First stop band of a dielectric stack of three layers

An infinite stack of period 1 has thicknesses d = 0.2, 0.7 and 0.1 and permittivities ε = 4, 3 and 2. Let ν be the period over the vacuum wavelength, and λ = (2πν)². At normal incidence −(p u′)′ = λ w u, with p = 1 and w = ε. Bound the edges ν₁ and ν₂ of the first gap.

Bounds are rounded outwards (lower ones down, upper ones up). Percentages come from the printed numbers, and those after “at least” are rounded down.

The edges are the two lowest antiperiodic eigenvalues λⱼ = 1/xⱼ, and by Hadamard's theorem the period's transfer matrix has (2 + tr T)/4 = Π(1 − λxⱼ). A layer with r = d/p, m = wd and φ² = λrm multiplies (u, pu′) by [[cos φ, r sin φ/φ], [−λm sin φ/φ, cos φ]]. The running product T is a power series with exact rational coefficients, shown here cut short and rounded:

through layer | r | m | T₁₁ | T₁₂ | T₂₁ | T₂₂
1 | 0.2 | 0.8 | 1 − 0.08λ + 0.0010667λ² | 0.2 − 0.0053333λ | −0.8λ + 0.021333λ² | 1 − 0.08λ + 0.0010667λ²
2 | 0.7 | 2.1 | 1 − 1.375λ + 0.30204λ² | 0.9 − 0.37983λ | −2.9λ + 1.2918λ² | 1 − 1.235λ + 0.26400λ²
3 | 0.1 | 0.2 | 1 − 1.675λ + 0.44595λ² | 1 − 0.51267λ | −3.1λ + 1.5965λ² | 1 − 1.425λ + 0.35294λ²

The full, unrounded product has
(2 + tr T)/4 ≈ 1 − 0.775 λ + 0.1997229 λ² − 0.02054388 λ³ + 0.001130716 λ⁴ − 3.869686×10⁻⁵ λ⁵ + …

The xⱼ are the Green's operator's eigenvalues, all positive, and Newton's identities give its traces sₙ = Σ xⱼⁿ:
s₁ = Σr Σm/4 = 1×3.1/4 = 0.775
s₂ ≈ 0.775 s₁ − 0.1997229 × 2 ≈ 0.2011792
s₃ ≈ 0.775 s₂ − 0.1997229 s₁ + 0.02054388 × 3 ≈ 0.06276027
s₄ ≈ 0.775 s₃ − 0.1997229 s₂ + 0.02054388 s₁ − 0.001130716 × 4 ≈ 0.01985776
s₅ ≈ 0.775 s₄ − 0.1997229 s₃ + 0.02054388 s₂ − 0.001130716 s₁ + 3.869686×10⁻⁵ × 5 ≈ 0.006305282

Since x₁ ≤ s₁, ν₁ ≥ 0.180 (Lyapunov, Krein). The ratio sₙ/sₙ₋₁ bounds x₁ from below, being a weighted mean of the xⱼ. Likewise the roots of (s₃ − xs₂)(s₅ − xs₄) = (s₄ − xs₃)² are Ritz values, and bound x₁ and x₂ from below. From these s₂ to s₅, x² − 0.395839x + 0.0247799 ≈ 0, so x₁ ≥ 0.31788 and x₂ ≥ 0.0779. Each leaves less of s₅ for the other: x₁⁵ + x₂⁵ ≤ s₅, with x₂ ≤ x₁, gives x₁ ≤ 0.36300 and x₂ ≤ 0.315. The exact traces confirm all four. Without rounding, in terms of ν = 1/(2π√x), and ending at other traces, against a true gap of about 0.014139 (uncertified, from the roots of 2 + tr T):

last trace | ν₁ | ν₂ | share of the gap proved
1 | ≥ 0.180 | ≥ 0.255 | none
2 | [0.237, 0.313] | ≥ 0.282 | none
3 | [0.252, 0.285] | ≥ 0.283 | none
4 | [0.259, 0.283] | [0.283, 1.081] | none
5 | [0.264, 0.283] | [0.283, 0.571] | none
6 | [0.268, 0.282] | [0.284, 0.340] | 14.1%
7 | [0.2750, 0.2787] | [0.2880, 0.2960] | 65.8%
8 | [0.27678, 0.27723] | [0.2906, 0.2917] | 94.6%
9 | [0.276973, 0.277022] | [0.29107, 0.29120] | 99.4%

Nine traces take 7 ms and forbid 0.277022 < ν < 0.29107, a band 4.9% as wide as its central frequency. By their upper bounds, the two edges supply at least 42% and 38% of s₁, and 57% and 42% of s₃. The travel time is Σ√(rm) ≈ 0.4000 + 1.212 + 0.1414, so Bragg's condition gives ν ≈ 0.285, inside the gap.